The 4fδ level of NB¹¹⁺ at R = 1.2 bohr

An electron in ℝ³ has H = −½Δ − 7/r_A − 5/r_B in atomic units, with A and B fixed 1.2 apart. In ξ = (r_A+r_B)/1.2 and η = (r_B−r_A)/1.2, 4fδ has axial angular momentum m = 2, no node in ξ and one node in η. We enclose the 4fδ eigenvalue E.

Bounds are rounded outwards (lower ones down, upper ones up). Gaps and percentages come from the printed numbers, unless stated otherwise.

At R = 0 the level is the 4f state of charge 12, at −9/2. 3dδ and 4fδ never cross, so at large R they end at −49/18 (n = 3 on A) and −49/32 (n = 4 on A), 4fδ with parabolic numbers n₁ = 0, n₂ = 1.

With E = −(25/18)p², 2r_Ar_B(H−E) splits into
X = −∂(ξ²−1)∂ + 4/(ξ²−1) + p²(ξ²−1) − 14.4ξ on ξ > 1 and Y = −∂(1−η²)∂ + 4/(1−η²) + p²(1−η²) − 2.4η on |η| < 1.
Let α be X's lowest eigenvalue, and β Y's second. Both grow with p, and they cancel at the p of 4fδ. So any p and λ with α ≥ λ ≥ −β prove E ≥ −(25/18)p², and the reverse inequalities prove the reverse.

For a lower bound take p = 1.79 and λ = −14, and put ν = 14.4/2p = 720/179 and x = 3.58(ξ−1). Expand in Laguerre functions, f = x e^(−x/2) Σ cₖLₖ⁽²⁾(x), whose squared norms go as the binomials C(k+2,2). X is the diagonal 7.16(k+3/2) − ν(ν−1) − 14.4, plus D†D with D = x d/dx + x/2 − 541/179, minus 7.16/(x+7.16). D†D is a sum of squares that link neighbouring k. The last term is −1 plus more squares, since f²x/(x+7.16) is the minimum of (f−d)² + xd²/7.16 over a second series d with coefficients dₖ. Dropping the squares that reach k ≥ 2 can only lower X + 14. It leaves a diagonal tail ≥ 11.5 and this form, exact in the proof and rounded here:
−2.817c₀² + 13.03c₁² + (2.022c₀ + 3c₁)² + (c₀ − d₀)² + 3(c₁ − d₁)² + 0.4190(d₀ − d₁)².
Gaussian elimination, here and below on the exact form, gives the pivots 1.42 (d₀), 1.57 (c₀), 3.24 (d₁), 0.492 (c₁). Each negative one counts an eigenvalue under λ, and with no negative pivot, α ≥ −14.

On series Σ (2l+1)uₗPₗ⁽²⁾(η) of associated Legendre functions, Y − 14 has the form Σ C(l+2,4)[(2l+1)(l²+l−16.4)uₗ² + 2.4(l+3)(uₗ−uₗ₊₁)² + 3.2041(l+3)(l+4)(uₗ−uₗ₊₂)²/(2l+3)]. Dropping the squares that reach l ≥ 7 leaves a tail ≥ 39.6 and this symmetric 5×5 band matrix:
l | diagonal | to l+1 | to l+2 | pivot
2 | −26.27 | −12 | −13.73 | −26.3
3 | 4.762 | −72 | −74.76 | 10.2
4 | 1068 | −252 | −244.7 | 654
5 | 6235 | −672 | – | 4870
6 | 24213 | – | – | 23937
With one negative pivot, β ≥ 14 and E ≥ −(25/18)(1.79)² ≥ −4.451.

For an upper bound keep every square, but set the coefficients with k ≥ 2 or l ≥ 7 to zero, which can only raise α and β. At p = 1.77, λ = −14.1 and ν = 240/59, X + 14.1 gives
−3.159c₀² + 11.76c₁² + (2.068c₀ + 3c₁)² + 3(1.068c₁)² + (c₀ − d₀)² + 3(c₁ − d₁)² + 0.4237(d₀ − d₁)² + 1.695d₁²,
which is about −1.3 at (d₀, c₀, d₁, c₁) = (5, 8, −1, −2), so α < −14.1. Y − 14.1 gives Σ C(l+2,4)[(2l+1)(l²+l−16.5)uₗ² + 2.4(l+3)(uₗ−uₗ₊₁)² + 3.1329(l+3)(l+4)(uₗ−uₗ₊₂)²/(2l+3)]:
l | diagonal | to l+1 | to l+2 | pivot
2 | −27.07 | −12 | −13.43 | −27.1
3 | −0.399 | −72 | −73.10 | 4.92
4 | 1049 | −252 | −239.2 | 169
5 | 6802 | −672 | – | −3278
6 | 26944 | – | – | 28387
With 2 negative pivots, β < 14.1 and E < −4.351.

Keeping N Laguerre and L Legendre terms, and tuning p, gives these bounds on E. The spreads are the distances between the two bounds on α, and on β, at the true p.
N | L | α spread | β spread | lower | upper | gap/(−E) | time
0 | 0 | – | – | −6.74 | none | – | 5 ms
2 | 3 | 0.2 | 2 | −5.02 | −4.35 | 15% | 6 ms
2 | 5 | 0.2 | 0.003 | −4.411 | −4.361 | 1.1% | 7 ms
3 | 5 | 1×10⁻⁵ | 0.003 | −4.37910 | −4.37825 | 0.019% | 6 ms
3 | 7 | 1×10⁻⁵ | 1×10⁻⁶ | −4.3782662 | −4.3782629 | 7.5×10⁻⁵% | 6 ms
4 | 7 | 1×10⁻⁷ | 1×10⁻⁶ | −4.37826438 | −4.37826409 | 6.6×10⁻⁶% | 6 ms
The first row, with no squares, solves 6p + 7.2/p − 51.84/p² = 5.8. With long cuts but one whole group of squares omitted, the bound is −5.06 without 2.4(1−η) (16% too low), −5.06 without p²(1−η²) (16% too low), −5.00 without D†D (14% too low) and −4.473 without the differences of the dₖ (2.2% too low).

Uncertified, the eigenfunctions of X and Y for 4fδ have ⟨ξ⟩ = 2.320, ⟨ξ²⟩ = 5.849, ⟨η⟩ = −0.017 and ⟨η²⟩ = 0.339. So ⟨1/r_A⟩ = (5/3)(2.320 − 0.017)/(5.849 − 0.339) = 0.697, ⟨1/r_B⟩ = (5/3)(2.320 + 0.017)/(5.849 − 0.339) = 0.707. Their unrounded values give ⟨−½Δ⟩ = 4.03 and, by the virial theorem, dE/dR = 0.29.

Changing the number of ξ nodes from 0, cuts that reach a gap of 0.01% before rounding give:
level | ξ, η nodes | p | N | L | E
4fδ | 0, 1 | 1.8 | 3 | 6 | [−4.3783, −4.3782]
5fδ | 1, 1 | 1.4 | 4 | 5 | [−2.8054, −2.8051]
6fδ | 2, 1 | 1.2 | 6 | 5 | [−1.9531, −1.9529]
7fδ | 3, 1 | 1.0 | 10 | 5 | [−1.4385, −1.4384]
8fδ | 4, 1 | 0.89 | 16 | 5 | [−1.1037, −1.1036]
Written as −144/(2(n−δ)²), their midpoints have the quantum defects δ ≈ −0.055, −0.066, −0.072, −0.075 and −0.077.